Conditions for an energy difference from 2-RDM bounds: 5 electrons in 5 orbitals of CH₃CH₂···H···OCHO with H1 1.21 Å from C2 and 1.37 Å from O9

The reacting complex CH₃CH₂···H···OCHO, with H1 1.21 Å from C2 and 1.37 Å from O9, in a straight line. Bond lengths in Å: C10–H12 1.10. We keep 5 electrons in 5 localized ROHF/6-31G orbitals of the doublet, and freeze the other 36. Filled in the mean field: 1 = σ(C2–H1–O9), 2 = σ(C10–H12). Half filled: 3 = sp(C2) + p(O9). Empty: 4 = σ*(C10–H12), 5 = σ*(H1–C2).

H = Σ h_pq E_pq + ½ Σ (pq|rs)(E_pq E_rs − δ_qr E_ps), where E_pq = a_p†a_q + b_p†b_q, and a and b annihilate up and down electrons. Our bounds are for this finite model, defined by these rounded integrals, with h_pq = h_qp, (pq|rs) = (qp|rs) = (rs|pq) and all others zero. Repulsion integrals under 8 were replaced by their mean field. All energies are in millihartree.
h11 = −1987, h22 = −2165, h33 = −1832, h44 = −1207, h55 = −1089, h12 = 31, h13 = 164, h14 = −20, h15 = −124, h23 = −52, h24 = −109, h25 = −6, h34 = 7, h35 = −70, h45 = −4
(11|11) = 584, (11|22) = 190, (11|33) = 405, (11|44) = 188, (11|55) = 591, (22|22) = 692, (22|33) = 293, (22|44) = 636, (22|55) = 181, (33|33) = 618, (33|44) = 282, (33|55) = 400, (44|44) = 635, (44|55) = 179, (55|55) = 637
(13|13) = 106, (15|15) = 138, (23|23) = 20, (24|24) = 153, (34|34) = 12, (35|35) = 61
(11|13) = 66, (11|14) = 9, (11|15) = 59, (11|23) = 29, (11|24) = 22, (11|34) = −19, (11|35) = −13, (22|12) = 13, (22|13) = −55, (22|15) = 10, (22|23) = −52, (22|24) = 29, (22|34) = 22, (22|35) = 38, (33|12) = −22, (33|13) = −119, (33|14) = 17, (33|15) = 11, (33|23) = 56, (33|24) = 31, (33|25) = 13, (33|34) = −42, (33|35) = 95, (33|45) = −11, (44|12) = 13, (44|13) = −51, (44|14) = −8, (44|15) = 11, (44|23) = −50, (44|34) = 27, (44|35) = 36, (55|13) = 72, (55|14) = 10, (55|15) = 59, (55|23) = 28, (55|24) = 21, (55|34) = −19, (55|35) = −24
(12|13) = 10, (13|15) = −20, (13|23) = −16, (13|34) = 13, (13|35) = −67, (14|24) = 8, (15|35) = 42, (23|24) = 13, (23|34) = −11, (23|35) = 12, (24|34) = −26, (34|35) = −10

Let Δ be the energy of the lowest triplet with 4 electrons less that of the lowest doublet with 5, which is an ionization energy within these orbitals. The difference of two lower bounds only estimates Δ. A rigorous window takes each lower bound against the other state's upper bound, so its width is the sum of the two gaps. Which conditions narrow it? The variational 2-RDM (two-electron reduced density matrix) lower bound, or bootstrap, is a semidefinite program. Its unknowns are the one- and two-body moments (expectation values), and it minimizes ⟨H⟩ under conditions that the true state meets. The moments that it finds, the minimizer, need not be those of any state. They can be taken real, and averaged over spin rotations. For an open shell, averaging over rotations makes the program smaller but the bound weaker. We start with the sum rules ⟨N⟩ = 5, ⟨E_pq N⟩ = 5⟨E_pq⟩ and ⟨S²⟩ = ¾ for the doublet, or ⟨N⟩ = 4, ⟨E_pq N⟩ = 4⟨E_pq⟩ and ⟨S²⟩ = 2 for the triplet, and with ⟨O†O⟩ ≥ 0 for every O that removes two electrons (the P condition), adds two (Q) or moves one (G). At each step we try further conditions, going on to larger ones, up to a limit, if none gains much. We shortlist them by their results, and from that list keep for both states the cheapest that narrows the window at least three quarters as much as the best. Where a cost differs between the states we give the larger.

For orbital 1, say, α1 = a1†a1, β1 = b1†b1, α1′ = 1 − α1, n1 = E11, m1 = 2 − n1, q1 = n1 − 1, S1 is its spin, and z1, s1 and d1 project on zero, single and double occupation. Numbers are computed in floating point unless they are called proved. Proved bounds are rounded outwards. Unproved energies and gains can be off by 1 in their last digit, as we round them so that they add up. Working uses the printed numbers, an expectation value given without working uses the unrounded moments, and a 0 may be a small number rounded.

The upper bounds come from trial states. Their main configurations are given as the number of electrons in each orbital, with their weights rounded down.
With 5 electrons, the lowest doublet eigenvector is at −6864.909, with 22100 97.3%, 12101 0.98%, 20120 0.68%, 02102 0.62%, 12200 0.08%, 12002 0.07%.
With 4 electrons, the lowest triplet eigenvector is at −6232.080, with 12100 96.7%, 21100 1.9%, 10120 0.63%, 11200 0.32%, 11110 0.09%, 11101 0.08%.
They put Δ at 632.829.

Step 1. P, Q and G leave gaps of 3.035 and 4.393. So the difference of the two lower bounds has an error of −1.358, and the window on Δ has width 7.428.

We look at the doublet. We show a few of the moments, rounded, in units of 10⁻⁴. We mostly pick ones that differ a lot from the trial state's, or that a test below depends on.
moment | meaning | trial state | minimizer
d4 | σ*(C10–H12) doubly occupied | 74 | 83
m1n4 | holes in σ(C2–H1–O9) times electrons in σ*(C10–H12) | 6 | 164
m2n5 | holes in σ(C10–H12) times electrons in σ*(H1–C2) | 4 | 150
n4n5 | electrons in σ*(C10–H12) times electrons in σ*(H1–C2) | 4 | 163
S3·S4 | spin correlation of orbital 3 and σ*(C10–H12) | −1 | 24
E42² | a pair from σ(C10–H12) to σ*(C10–H12) | −1668 | −1769
E51² | a pair from σ(C2–H1–O9) to σ*(H1–C2) | −1575 | −1757
Against the trial state, the minimizer changes the terms of H that move no electrons by +3.96. Among the others, it saves most on moving a pair from σ(C2–H1–O9) to σ*(H1–C2) (−2.52), then a pair from σ(C10–H12) to σ*(C10–H12) (−1.54), then an electron from σ(C2–H1–O9) to σ*(C10–H12) (−0.82).

To find the numbered tests, we scan thousands of simple inequalities at the minimizer, and pick a few that it breaks, favouring short ones with a large estimated gain.

(1) The spin of orbital 3 can couple to σ*(C10–H12) only while that holds one electron, and S3·S4 is −¾ in a singlet and ¼ in a triplet. So S3·S4 ≤ ¼ s4.
⟨¼ s4 − S3·S4⟩ = ¼(4) − 24 = −23, which is impossible. The trial state gives 2.9.

We look at the triplet.
moment | meaning | trial state | minimizer
d4 | σ*(C10–H12) doubly occupied | 67 | 105
q1 | excess electrons in σ(C2–H1–O9) | 185 | 443
s1 | σ(C2–H1–O9) singly occupied | 9796 | 9530
m2n4 | holes in σ(C10–H12) times electrons in σ*(C10–H12) | 273 | 437
E42² | a pair from σ(C10–H12) to σ*(C10–H12) | −1574 | −1952
Against the trial state, the minimizer changes the terms of H that move no electrons by +9.89. Among the others, it saves most on moving a pair from σ(C10–H12) to σ*(C10–H12) (−5.79), then an electron from σ(C2–H1–O9) to orbital 3 (−2.86).

(2) An odd number of electrons in σ(C2–H1–O9) leaves a net spin. With Y = q1 and T = S1 − 2 S4, Y + 2Tz is odd, so its square is at least 1, and averaging over rotations gives 3Y² + 4T² ≥ 3.
⟨Y²⟩ = ⟨1 − s1⟩ = 10000 − 9530 = 470
⟨T²⟩ = ⟨¾ s1 + 3 s4 − 4 S1·S4⟩ = ¾(9530) + 3(15) − 4(51) = 6988.5
⟨3Y² + 4T² − 3⟩ = 3(470) + 4(6988.5) − 30000 = −636, which is impossible. The trial state gives 163.

(3) X = m2 − n4, or 2 less the electrons in σ(C10–H12) and σ*(C10–H12), takes integer values, so X² ≥ X.
⟨X⟩ = ⟨m2 − n4⟩ = 584 − 224 = 360
⟨X²⟩ = ⟨m2 + n4 + 2 z2 + 2 d4 − 2 m2n4⟩ = 584 + 224 + 2(99) + 2(105) − 2(437) = 342
⟨½X(X − 1)⟩ = ½(342) − ½(360) = −9, which is impossible. The trial state gives 6.1. Mixing in 9/15.1 ≈ 60% of the trial state would repair it, so alone it can close at most that much of the gap.

Erdahl's T1 condition is ⟨O†O + OO†⟩ ≥ 0 for any sum O of products of three annihilators. The three-body terms cancel. T2 is like T1, but for products of a creator followed by two annihilators. Three sets in braces give the orbitals for each of O's three factors. Doublet or quartet limits O to that spin. We can ask that a few orbitals have a positive reduced density matrix, with only the electron numbers and spins that the other orbitals can complete. Its higher moments are new unknowns, shared with any other condition on those orbitals.
A condition's cost is its number of Lagrange multipliers: one for an equation or inequality, and r(r + 1)/2 for each spin block with r rows, which makes 1000 for P, Q and G. Its gain is the rise in the bound when we add it and solve again.
To search for good orbitals for a type of condition, we estimate the gains of many choices for one state, solve with up to three of the most promising, and list the best for that state. Other candidates may just take the orbitals of a numbered test. In all we solve with 12 conditions, and list 10.
condition | cost | doublet's gain | triplet's gain | error | width
(1) alone | 1 | 0.130 | 0.377 | −1.111 | 6.921
(3) alone | 1 | 0.000 | 0.154 | −1.204 | 7.274
doublet T1 on {1}{4}{2,3} | 10 | 0.045 | 1.407 | +0.004 | 5.976
T1 on {1}{4}{2,3} | 13 | 0.045 | 1.407 | +0.004 | 5.976
density matrix of {2,4} | 15 | 0.038 | 0.208 | −1.188 | 7.182
density matrix of {1,4} | 15 | 0.002 | 0.775 | −0.585 | 6.651
(1) for every choice of orbitals | 20 | 0.384 | 0.979 | −0.763 | 6.065
(2) for every choice of orbitals | 20 | 0.145 | 0.616 | −0.887 | 6.667
T2 on {2,3,4}†{1}{4} | 27 | 0.001 | 0.815 | −0.544 | 6.612
T2 on {1,5}†{3}{1,5} | 46 | 0.744 | 0.046 | −2.056 | 6.638
We keep doublet T1 on {1}{4}{2,3}, and the gaps become 2.990 and 2.986.

Step 2. The doublet has the larger gap.
moment | meaning | trial state | minimizer
m1m2 | holes in σ(C2–H1–O9) times holes in σ(C10–H12) | 4 | 160
m1n5 | holes in σ(C2–H1–O9) times electrons in σ*(H1–C2) | 371 | 457
n4n5 | electrons in σ*(C10–H12) times electrons in σ*(H1–C2) | 4 | 161
S2·S3 | spin correlation of σ(C10–H12) and orbital 3 | −2 | 26
E51² | a pair from σ(C2–H1–O9) to σ*(H1–C2) | −1575 | −1759

The negative eigenvalues of the whole T1 matrix, over spin orbitals, add up to −717 in those units, with most weight on products of the orbitals 135 (32%), 234 (18%), 124 (7%) and 134 (6%). Those of T2 add up to −2964, led by 1†13 (10%), 5†35 (9%), 3†15 (6%) and 1†15 (6%).

(4) W = S1·S2 − 3 S2·S3 vanishes unless σ(C10–H12) has an unpaired electron. If only orbital 1 has one too, W ≥ −¾, and if only 3 has, W ≥ −¾. If both have, W is −½ in the quartet and ½ ± ½√13 in the doublets. So, rounding down, W ≥ −(11/8) s2.
⟨(11/8) s2 + S1·S2 − 3 S2·S3⟩ = (11/8)(10) + 1 − 3(26) ≈ −63, which is impossible. The trial state gives 16.4. So alone it can close at most 63/79.4 ≈ 79% of the gap.

(5) An odd number of electrons in σ(C2–H1–O9), orbital 3 and σ*(H1–C2) leaves a net spin. With Y = m1 − q3 − n5 and T = S1 + S3 + S5, Y + 2Tz is odd, so 3Y² + 4T² ≥ 3.
⟨Y²⟩ = ⟨1 + m1 + n5 + 2 z1 − s3 + 2 d5 − 2 m1q3 − 2 m1n5 + 2 q3n5⟩ = 10000 + 267 + 257 + 2(109) − 9955 + 2(106) − 2(25) − 2(457) + 2(−15) = 5
⟨T²⟩ = ⟨¾ s1 + ¾ s3 + ¾ s5 + 2 S1·S3 + 2 S1·S5 + 2 S3·S5⟩ = ¾(49) + ¾(9955) + ¾(44) + 2(−44) + 2(9) + 2(−53) = 7360
⟨3Y² + 4T² − 3⟩ = 3(5) + 4(7360) − 30000 = −545, which is impossible. The trial state gives 8.1.

We solve with 12 conditions, and list 7.
condition | cost | doublet's gain | triplet's gain | error | width
(4) alone | 1 | 0.112 | 0.000 | −0.108 | 5.864
(5) alone | 1 | 0.553 | 0.000 | −0.549 | 5.423
density matrix of {3,4} | 15 | 0.246 | 0.421 | +0.179 | 5.309
doublet T1 on {3}{2,4}{4,5} | 28 | 0.693 | 0.489 | −0.200 | 4.794
(4) for every choice of orbitals | 60 | 0.273 | 0.225 | −0.044 | 5.478
T1 on {2,4}{3,4}{3,5} | 88 | 1.000 | 0.637 | −0.359 | 4.339
doublet T1 on {4}{2,3}{1,2,4,5} | 91 | 0.826 | 1.575 | +0.753 | 3.575
We keep doublet T1 on {4}{2,3}{1,2,4,5}, and the gaps become 2.164 and 1.411. The window is narrower, but the two errors cancel less well than before.

Step 3. The doublet has the larger gap.
moment | meaning | trial state | minimizer
m1n4 | holes in σ(C2–H1–O9) times electrons in σ*(C10–H12) | 6 | 161
m1n5 | holes in σ(C2–H1–O9) times electrons in σ*(H1–C2) | 371 | 449
n4n5 | electrons in σ*(C10–H12) times electrons in σ*(H1–C2) | 4 | 154
E51² | a pair from σ(C2–H1–O9) to σ*(H1–C2) | −1575 | −1789
E31E43 | electrons from σ(C2–H1–O9) to orbital 3 and from orbital 3 to σ*(C10–H12) | −140 | −476

(6) This tests the amplitude for moving an electron from σ(C2–H1–O9) to σ*(C10–H12) with the T2 operators u = E34a2 and v = E31a2, writing (u,v) for ⟨u†v + vu†⟩.
(u,u) = ⟨½ m2 + ½ n4 + ½ m2q3 − ½ m2n4 − ½ q3n4 − 2 S3·S4⟩ = ½(157) + ½(161) + ½(0) − ½(305) − ½(−3) − 2(−1) = 10
(v,v) = ⟨1 − ½ m1 − ½ m2 − q3 + ½ m1m2 + ½ m1q3 + ½ m2q3 − 2 S1·S3⟩ = 10000 − ½(271) − ½(157) − 5 + ½(150) + ½(7) + ½(0) − 2(−33) = 9925.5
(u,v) = ⟨E41 − ½ E41m2 + E31E43⟩ = −74 − ½(1) + (−476) = −550.5
For O = 20u + v, (O,O) = 400(10) + 9925.5 + 40(−550.5) = −8094.5, which is impossible. The trial state gives 8405. So alone it can close at most 8094.5/16499.5 ≈ 49% of the gap.

(7) This tests the amplitude for moving an electron from σ(C2–H1–O9) to σ*(H1–C2) with the T1 operators u = a1a3b5, v = a1a3b3 and w = a3a5b5.
(u,u) = ⟨α1α3β5 + α1′α3′β5′⟩ = ⟨¼ m1 + ¼ n5 − ¼ m1q3 − ¼ m1n5 + ¼ q3n5 + ⅓ S1·S3 − ⅓ S1·S5 − ⅓ S3·S5⟩ = ¼(271) + ¼(261) − ¼(7) − ¼(449) + ¼(−18) + ⅓(−33) − ⅓(14) − ⅓(−30) ≈ 8.8
(v,v) = ⟨α1α3β3 + α1′α3′β3′⟩ = ⟨½ + ½ q3 − ½ s3 − ½ m1q3⟩ = 5000 + ½(5) − ½(9972) − ½(7) = 13
(w,w) = ⟨α3α5β5 + α3′α5′β5′⟩ = ⟨½ − ½ q3 − ½ n5 + d5 + ½ q3n5⟩ = 5000 − ½(5) − ½(261) + 100 + ½(−18) = 4958
(u,v) = ⟨−b5†b3α1′ + b5†b3α3⟩ = ⟨½ E53 − ½ E53m3 − ⅓ E53m1 + ⅙ E51E13⟩ = ½(−333) − ½(−282) − ⅓(−82) + ⅙(−31) ≈ −3.3
(u,w) = ⟨a5†a1 − a5†a1α3 − a5†a1β5⟩ = ⟨⅓ E51 − ½ E51n5 − ⅙ E51q3 + ⅙ E31E53⟩ = ⅓(50) − ½(2) − ⅙(−10) + ⅙(1253) ≈ 226
(v,w) = ⟨−a5†b5†b3a1⟩ = ⟨−½ E51E53⟩ = −½(−249) = 124.5
For O = 17u + 9v − w, (O,O) = 289(8.8) + 81(13) + 4958 + 306(−3.3) − 34(226) − 18(124.5) ≈ −2381, which is impossible. The trial state gives 1080. So alone it can close at most 2381/3461 ≈ 69% of the gap.

We solve with 11 conditions, and list 7.
condition | cost | doublet's gain | triplet's gain | error | width
(6) alone | 1 | 0.065 | 0.000 | +0.688 | 3.510
(7) alone | 1 | 0.084 | 0.000 | +0.669 | 3.491
(6) with any coefficients | 3 | 0.073 | 0.000 | +0.680 | 3.502
density matrix of {4,5} | 15 | 0.014 | 0.000 | +0.739 | 3.561
T1 on {1,5}{1,5}{3,5} | 22 | 0.613 | 0.297 | +0.437 | 2.665
T2 on {1,5}†{3}{3,5} | 24 | 0.147 | 0.000 | +0.606 | 3.428
T1 on {3}{1,5}{1,2,4,5} | 93 | 1.354 | 0.153 | −0.448 | 2.068
We keep T1 on {3}{1,5}{1,2,4,5}, and the gaps become 0.810 and 1.258.

Step 4. The triplet has the larger gap.
moment | meaning | trial state | minimizer
d4 | σ*(C10–H12) doubly occupied | 67 | 69
q1 | excess electrons in σ(C2–H1–O9) | 185 | 278
s1 | σ(C2–H1–O9) singly occupied | 9796 | 9703
S1·S4 | spin correlation of σ(C2–H1–O9) and σ*(C10–H12) | 0 | 8
E12 | an electron from σ(C10–H12) to σ(C2–H1–O9) | −1375 | −1590

(8) The spin of σ(C2–H1–O9) can couple to σ*(C10–H12) only while that holds one electron. So S1·S4 ≤ ¼ s4.
⟨¼ s4 − S1·S4⟩ = ¼(19) − 8 = −3.25, which is impossible. The trial state gives 3.1. So alone it can close at most 3.25/6.35 ≈ 51% of the gap.

(9) X = q1 + n5, the electrons in σ(C2–H1–O9) and σ*(H1–C2) less 1, takes integer values, so X² ≥ X.
⟨X⟩ = ⟨q1 + n5⟩ = 278 + 34 = 312
⟨X²⟩ = ⟨1 + n5 − s1 + 2 d5 + 2 q1n5⟩ = 10000 + 34 − 9703 + 2(7) + 2(−21) = 303
⟨½X(X − 1)⟩ = ½(303) − ½(312) = −4.5, which is impossible. The trial state gives 1.6.

We solve with 10 conditions, and list 6.
condition | cost | doublet's gain | triplet's gain | error | width
(8) alone | 1 | 0.000 | 0.020 | −0.428 | 2.048
(9) for every choice of orbitals | 10 | 0.000 | 0.020 | −0.428 | 2.048
density matrix of {1,4} | 15 | 0.000 | 0.036 | −0.412 | 2.032
doublet T1 on {1,5}{1,5}{3,5} | 21 | 0.144 | 0.220 | −0.372 | 1.704
quartet T2 on {1,5}†{2,4,5}{3,4,5} | 78 | 0.000 | 0.002 | −0.446 | 2.066
density matrix of {1,3,5} | 103 | 0.268 | 0.484 | −0.232 | 1.316
We keep the density matrix of {1,3,5}, and the gaps become 0.542 and 0.774.

Step 5. The triplet has the larger gap. The unit is now 10⁻⁵.
moment | meaning | trial state | minimizer
q1 | excess electrons in σ(C2–H1–O9) | 1855 | 2295
s1 | σ(C2–H1–O9) singly occupied | 97961 | 97493
m2n4 | holes in σ(C10–H12) times electrons in σ*(C10–H12) | 2731 | 2860
E12 | an electron from σ(C10–H12) to σ(C2–H1–O9) | −13754 | −14774
E41E23 | electrons from σ(C2–H1–O9) to σ*(C10–H12) and from orbital 3 to σ(C10–H12) | 61 | 407

(10) This tests the amplitude for moving a pair from σ(C10–H12) to orbital 3 with the T1 operators u = a2b2a4, v = a3b3a4 and w = a1b1a2.
(u,u) = ⟨α2β2α4 + α2′β2′α4′⟩ = ⟨½ n4 + z2 − ½ m2n4⟩ = ½(1556) + 666 − ½(2860) = 14
(v,v) = ⟨α3β3α4 + α3′β3′α4′⟩ = ⟨½ − ½ q3 − ½ s3 + ½ q3n4⟩ = 50000 − ½(159) − ½(99445) + ½(−26) = 185
(w,w) = ⟨α1β1α2 + α1′β1′α2′⟩ = ⟨½ + ½ q1 − ½ s1 − ½ q1m2⟩ = 50000 + ½(2295) − ½(97493) − ½(2172) = 1315
(u,v) = ⟨a3†b3†b2a2⟩ = ⟨½ E32²⟩ = ½(−112) = −56
(u,w) = ⟨−a4†b2†b1a1⟩ = ⟨−½ E21E41⟩ = −½(−252) = 126
(v,w) = 0
For O = 12u + 3v − w, (O,O) = 144(14) + 9(185) + 1315 + 72(−56) − 24(126) − 6(0) = −2060, which is impossible. The trial state gives 1728. So alone it can close at most 2060/3788 ≈ 54% of the gap.

(11) This tests the amplitude for moving two electrons from σ(C2–H1–O9) and orbital 3 to σ(C10–H12) and σ*(C10–H12) with the T2 operators u = E41a4, v = n4a1 and w = E32a4.
(u,u) = ⟨n4 − d4 − 2 S1·S4⟩ = 1556 − 690 − 2(57) = 752
(v,v) = ⟨n4 + 2 d4⟩ = 1556 + 2(690) = 2936
(w,w) = ⟨½ m2 + ½ n4 + ½ m2q3 − ½ m2n4 − ½ q3n4 − 2 S2·S3⟩ = ½(4274) + ½(1556) + ½(376) − ½(2860) − ½(−26) − 2(538) = 610
(u,v) = ⟨−½ n4 − d4⟩ = −½(1556) − 690 = −1468
(u,w) = ⟨E41E23⟩ = 407
(v,w) = ⟨−½ E41E23⟩ = −½(407) = −203.5
For O = 6u + 3v − 2w, (O,O) = 36(752) + 9(2936) + 4(610) + 36(−1468) − 24(407) − 12(−203.5) = −4238, which is impossible. The trial state gives 4380. So alone it can close at most 4238/8618 ≈ 49% of the gap.

T2′ extends T2 by letting each of its two squares add its own single annihilators, on any of the same orbitals, to O. Braces limit O to some orbitals.
We solve with 22 conditions, and list 11.
condition | cost | doublet's gain | triplet's gain | error | width
(11) alone | 1 | 0.001 | 0.005 | −0.228 | 1.310
(10) alone | 1 | 0.000 | 0.011 | −0.221 | 1.305
(10) with any coefficients | 6 | 0.000 | 0.016 | −0.216 | 1.300
T1 on {1,3}{1,3}{3,4} | 22 | 0.000 | 0.016 | −0.216 | 1.300
T2 on {2,4}†{3}{2,4} | 46 | 0.007 | 0.050 | −0.189 | 1.259
T2 on {3,4}†{4}{1,2} | 46 | 0.002 | 0.010 | −0.224 | 1.304
T2′ on {1,4} | 81 | 0.000 | 0.003 | −0.229 | 1.313
T1 on {1,4}{2,3}{3,4} | 88 | 0.185 | 0.092 | −0.325 | 1.039
density matrix of {2,3,4} | 103 | 0.145 | 0.239 | −0.138 | 0.932
T2′ on {2,3,4}†{3}{2,4} | 192 | 0.023 | 0.080 | −0.175 | 1.213
T1 on {1,2,3,4} | 220 | 0.251 | 0.367 | −0.116 | 0.698
We keep T1 on {1,2,3,4}, and the gaps become 0.291 and 0.407.

For comparison, P, Q and G would leave 0.133 and 0.307 with all of T1 at a cost of 875, or 0.008 and 0.173 with all of T2′ at a cost of 10455.

For the member of the multiplet with Sz = S, which S₊ annihilates, instead of the average over rotations, P, Q and G alone would cost 2795 and leave an energy gap of 0.225 for the doublet and 0.000 for the triplet.

For the conditions that we kept, the Lagrange multipliers write H as a constant plus terms with nonnegative expectation values (a sum-of-squares certificate, too long to print). Rounding them and the trial states, checking in exact arithmetic and rounding the result outwards proves −6865.200 ≤ E(doublet) ≤ −6864.909 and −6232.488 ≤ E(triplet) ≤ −6232.079.
So 632.421 ≤ Δ ≤ 633.121.